Landau levels with both Rashba and Dresselhaus coupling

An electron in the continuum plane has H = ½π² + 0.2(σ_xπ_y − σ_yπ_x) + 0.3(σ_xπ_x − σ_yπ_y) − 0.125σ_z, with π = p + 0.25(−y, x) for a field B = 0.5, Pauli matrices σ and ħ = m = e = 1. With n the Landau index, the parity (−1)ⁿσ_z is conserved. Enclose E, the second Landau level of parity −1.

Bounds, including intermediate ones, are rounded outwards (lower ones down, upper ones up). Relative gaps and percentages come from the printed numbers.

The state (n, σ_z) has energy ½(n + ½) − 0.125σ_z. The Rashba term joins (n, ↑) to (n + 1, ↓), with the squared element 2·0.5·0.2²(n + 1) = 0.04(n + 1). The Dresselhaus term joins (n, ↓) to (n + 1, ↑), with 0.09(n + 1). The sector is a chain with energies aᵢ and bonds bᵢ from i to i + 1:
i | n, spin | aᵢ | bᵢ²
0 | 0, ↓ | 0.375 | 0.09
1 | 1, ↑ | 0.625 | 0.08
2 | 2, ↓ | 1.375 | 0.27
3 | 3, ↑ | 1.625 | 0.16
4 | 4, ↓ | 2.375 | 0.45
5 | 5, ↑ | 2.625 | 0.24
6 | 6, ↓ | 3.375 | 0.63
7 | 7, ↑ | 3.625 | 0.32
8 | 8, ↓ | 4.375 | 0.81
9 | 9, ↑ | 4.625 | 0.4

Cutting the chain gives upper bounds. For lower bounds, Cauchy–Schwarz trades each bond b of the tail for shifts −w and −b²/w of its two sites. If the tail then stays above ε, there are at most as many levels below ε as negative pivots dᵢ = aᵢ − ε − bᵢ²/dᵢ₊₁.

Keep 4 sites, with w alternating between 0.12 and 0.25 from b₃ on. Site 4 becomes 2.375 − 0.25 − 0.16/0.12 ≥ 0.7916, and site 5 becomes 2.625 − 0.12 − 0.45/0.25 ≥ 0.7050. Every two sites these rise by 0.33 and 0.28. At ε = 0.6880:
  d₃ = 0.937 − 0.12 ≈ 0.817
  d₂ = 0.687 − 0.27/0.817 ≈ 0.35652
  d₁ = −0.063 − 0.08/0.35652 ≈ −0.28739
  d₀ = −0.313 + 0.09/0.28739 ≈ 0.00016
With one negative pivot, E ≥ 0.6880. The plain cut at ε = 0.6974 has
  d₃ = 0.9276
  d₂ = 0.6776 − 0.27/0.9276 ≈ 0.38653
  d₁ = −0.0724 − 0.08/0.38653 ≈ −0.27937
  d₀ = −0.3224 + 0.09/0.27937 ≈ −0.00025
With two negative pivots, E ≤ 0.6974.

Keep 8 sites, with w alternating between 0.093 and 0.22 from b₇ on. Site 8 becomes 4.375 − 0.22 − 0.32/0.093 ≥ 0.71413978, and site 9 becomes 4.625 − 0.093 − 0.81/0.22 ≥ 0.85018181. Every two sites these rise by 0.14 and 0.18. At ε = 0.68886082:
  d₇ = 2.93613918 − 0.093 ≈ 2.84313918
  d₆ = 2.68613918 − 0.63/2.84313918 ≈ 2.464553123
  d₅ = 1.93613918 − 0.24/2.464553123 ≈ 1.8387584428
  d₄ = 1.68613918 − 0.45/1.8387584428 ≈ 1.44140882852
  d₃ = 0.93613918 − 0.16/1.44140882852 ≈ 0.825136668544
  d₂ = 0.68613918 − 0.27/0.825136668544 ≈ 0.358920659368
  d₁ = −0.06386082 − 0.08/0.358920659368 ≈ −0.286751305437
  d₀ = −0.31386082 + 0.09/0.286751305437 ≈ 0.00000000049
With one negative pivot, E ≥ 0.68886082. The plain cut at ε = 0.68886107 has
  d₇ = 2.93613893
  d₆ = 2.68613893 − 0.63/2.93613893 ≈ 2.47157143
  d₅ = 1.93613893 − 0.24/2.47157143 ≈ 1.839034716
  d₄ = 1.68613893 − 0.45/1.839034716 ≈ 1.441445344
  d₃ = 0.93613893 − 0.16/1.441445344 ≈ 0.8251392305
  d₂ = 0.68613893 − 0.27/0.8251392305 ≈ 0.35892142534
  d₁ = −0.06386107 − 0.08/0.35892142534 ≈ −0.28675107977
  d₀ = −0.31386107 + 0.09/0.28675107977 ≈ −0.0000000025
With two negative pivots, E ≤ 0.68886107.

In exact arithmetic, with gaps relative to the cyclotron energy 0.5:
sites | first w | lower | upper | relative gap | seconds
2 | 0.26 | 0.67 | 0.83 | 0.32 | 0.04
3 | 0.33 | 0.686 | 0.743 | 0.11 | 0.03
4 | 0.12 | 0.6880 | 0.6974 | 0.019 | 0.04
5 | 0.25 | 0.6888 | 0.6903 | 0.0030 | 0.03
6 | 0.098 | 0.688860 | 0.688944 | 1.7e-4 | 0.03
8 | 0.093 | 0.68886082 | 0.68886107 | 5.0e-7 | 0.03
10 | 0.09 | 0.68886082273 | 0.68886082309 | 7.2e-10 | 0.04

The eigenstate's weights on sites 0 to 7 are about 0.32600, 0.35683, 0.22159, 0.08787, 0.00677, 9.0e-4, 3.6e-5 and 2.8e-6 (uncertified). They give ⟨σ_z⟩ ≈ −0.109. Second-order perturbation theory from site 1 gives 0.625 + 0.09/0.25 − 0.08/0.75 ≈ 0.878, which is above the best upper bound by 38% of 0.5.

The first three levels of each parity:
parity | level | lower | upper
+1 | 1 | 0.06165 | 0.06166
+1 | 2 | 0.56429 | 0.56430
+1 | 3 | 1.19839 | 1.19840
−1 | 1 | 0.14910 | 0.14911
−1 | 2 | 0.68886 | 0.68887
−1 | 3 | 1.03808 | 1.03809
The ground level has parity +1, and the first gap lies between 0.08744 and 0.08746, against 0.25 without spin–orbit coupling.